Enclosing the natural occupation numbers of H₂GaNH₂

H₂GaNH₂ has the twofold axis z pointing from Ga to N, and its two ends twisted by τ from the planar (yz) form. It has Ga–H = 1.57 Å, Ga–N = 1.82 Å, N–H′ = 1.01 Å, ∠HGaN = 117°, ∠H′NGa = 124° and τ = 0°. Ĥ is the Coulomb Hamiltonian of 8 electrons (34 more are frozen) in 9 orbitals: 10a₁² 11a₁² 5b₂² 4b₁² of Hartree–Fock (RHF) in cc-pVDZ, and the lowest 5 of the 6 virtual combinations closest to the STO-3G space. Its rounded integrals define a finite-basis problem, not the continuum one. Energies are in mEh, with totals counted from E(RHF) = −1979.997 Eh. The Fock levels are 10a₁ −610 (42% on Ga), 11a₁ −474, 5b₂ −422 (60% on H), 4b₁ −387 (89% on N), 5b₁ 185 (90% on Ga), 12a₁ 330 (46% on Ga), 13a₁ 448 (61% on Ga), 6b₂ 534 (48% on Ga) and 14a₁ 655 (48% on H′). Percentages are uncertified weights of orbitals on sets of like atoms and, below, of vectors in excitations i → a of the RHF determinant (only the largest are listed).

ψ is the lowest of 1436 ¹A₁ states (in C₂v), and n₁ ≥ … ≥ n₉ are the eigenvalues of its spin-summed one-electron density matrix. Given sharp floors L under its energy and β under the next level, bound them from the energies E and occupations of trial states φ: Ritz vectors in the Hartree–Fock determinant's Krylov spaces. Bounds are rounded outwards. Widths are taken from the printed bounds; other table entries, intermediate steps and diagnostics use unrounded values.

As an exception, sums of occupations come from their rounded bounds. The margin (±) from Weyl's inequality is rounded up.

The second ¹A₁ level (85% 4b₁ → 5b₁), rounded down, is β = 252. A verified Cholesky factorization of Ĥ − β plus a rank-one term proves that only ψ lies below it (this step needs the whole matrix, and is not timed below). A converged Temple bound gives L ≈ −45.0942. By Eckart, the angle between φ and ψ has sin²θ ≤ (E − L)/(β − L). Half of any orbital's occupation is a probability, sin²α, and no measurement separates two states by more than their angle, so α moves by at most θ. By min–max this holds for each n_k.

Krylov 4 lies 0.73289 above L, so θ ≤ arcsin √(0.73289/297.094) ≈ 0.04969. Its n₅ = 0.0314 has α = 0.1256, so ψ's lies between 2 sin²(0.1256 − θ) and 2 sin²(0.1256 + θ), in [0.011, 0.061]. Its n₄ = 1.9764 has α = 1.4619, so ψ's lies between 2 sin²(1.4619 − θ) and 2 sin²(1.4619 + θ), in [1.950, 1.994]. Weyl's inequality with the trace distance gives only n₅ = 0.0314 ± 0.0994, which does not even prove it positive. The last column divides by the uncertified true n₅ = 0.0315.
φ | dimension | ms to find φ | E − L | θ ≤ | true θ (uncertified) | n₄ of φ | of ψ | n₅ of φ | of ψ | width/n₅
RHF | 1 | <0.1 | 45.1 | 0.401 | 0.21 | 2 | [1.696, 2] | 0 | [0, 0.304] | 9.7
Krylov 2 | 2 | 6 | 5.09 | 0.132 | 0.086 | 1.9803 | [1.895, 2] | 0.0208 | [0, 0.107] | 3.4
Krylov 4 | 4 | 13 | 0.733 | 0.0497 | 0.044 | 1.9764 | [1.950, 1.994] | 0.0314 | [0.011, 0.061] | 1.6
Krylov 6 | 6 | 21 | 0.165 | 0.0236 | 0.019 | 1.9753 | [1.963, 1.985] | 0.0325 | [0.021, 0.046] | 0.79
Krylov 8 | 8 | 28 | 0.0258 | 0.00933 | 0.0064 | 1.9761 | [1.9718, 1.9800] | 0.0317 | [0.0271, 0.0366] | 0.30
Krylov 12 | 12 | 42 | 0.000166 | 0.000749 | 0.00040 | 1.9763 | [1.97597, 1.97663] | 0.0315 | [0.03115, 0.03191] | 0.024

With Krylov 12's θ ≤ 0.000749:
occupation | φ's natural orbital | in φ | α | in ψ
n₁ | 100% 10a₁ | 1.98487 | 1.48372 | [1.98461, 1.98514]
n₂ | 100% 4b₁ | 1.98241 | 1.47687 | [1.98212, 1.98269]
n₃ | 100% 11a₁ | 1.97755 | 1.46464 | [1.97722, 1.97786]
n₄ | 100% 5b₂ | 1.97630 | 1.46172 | [1.97597, 1.97663]
n₅ | 91% 12a₁ | 0.03153 | 0.12589 | [0.03115, 0.03191]
n₆ | 100% 5b₁ | 0.01885 | 0.09724 | [0.01856, 0.01915]
n₇ | 61% 13a₁ | 0.01461 | 0.08558 | [0.01435, 0.01487]
n₈ | 100% 6b₂ | 0.01118 | 0.07484 | [0.01095, 0.01141]
n₉ | 58% 14a₁ | 0.00270 | 0.03677 | [0.00259, 0.00282]

The weak occupations, from n₅ on, add up to [0.0776, 0.0802], while 8 less the others gives [0.0776, 0.0801]. Between 0.02 and 1.98, a common rule for choosing active orbitals, lie n₃ to n₅, and provably no others. Lowering L by 0.1 would widen n₅ to [0.023, 0.042], by 1 to [0.009, 0.067] and by 10 to [0, 0.184].

Varying Ga–N, with new orbitals, Krylov 12 gives:
Ga–N | E − L | β − L | θ ≤ | n₄ of φ | of ψ | n₅ of φ | of ψ
1.60 Å | 9.85×10⁻⁵ | 361 | 0.000523 | 1.9800 (5b₂) | [1.97982, 1.98025] | 0.0265 (12a₁) | [0.02624, 0.02673]
1.82 Å | 0.000166 | 297 | 0.000749 | 1.9763 (5b₂) | [1.97597, 1.97663] | 0.0315 (12a₁) | [0.03115, 0.03191]
2.10 Å | 0.000793 | 230 | 0.00186 | 1.9692 (11a₁) | [1.9682, 1.9701] | 0.0414 (12a₁) | [0.0403, 0.0425]

So n₅ rises at each step from 1.60 Å to 2.10 Å.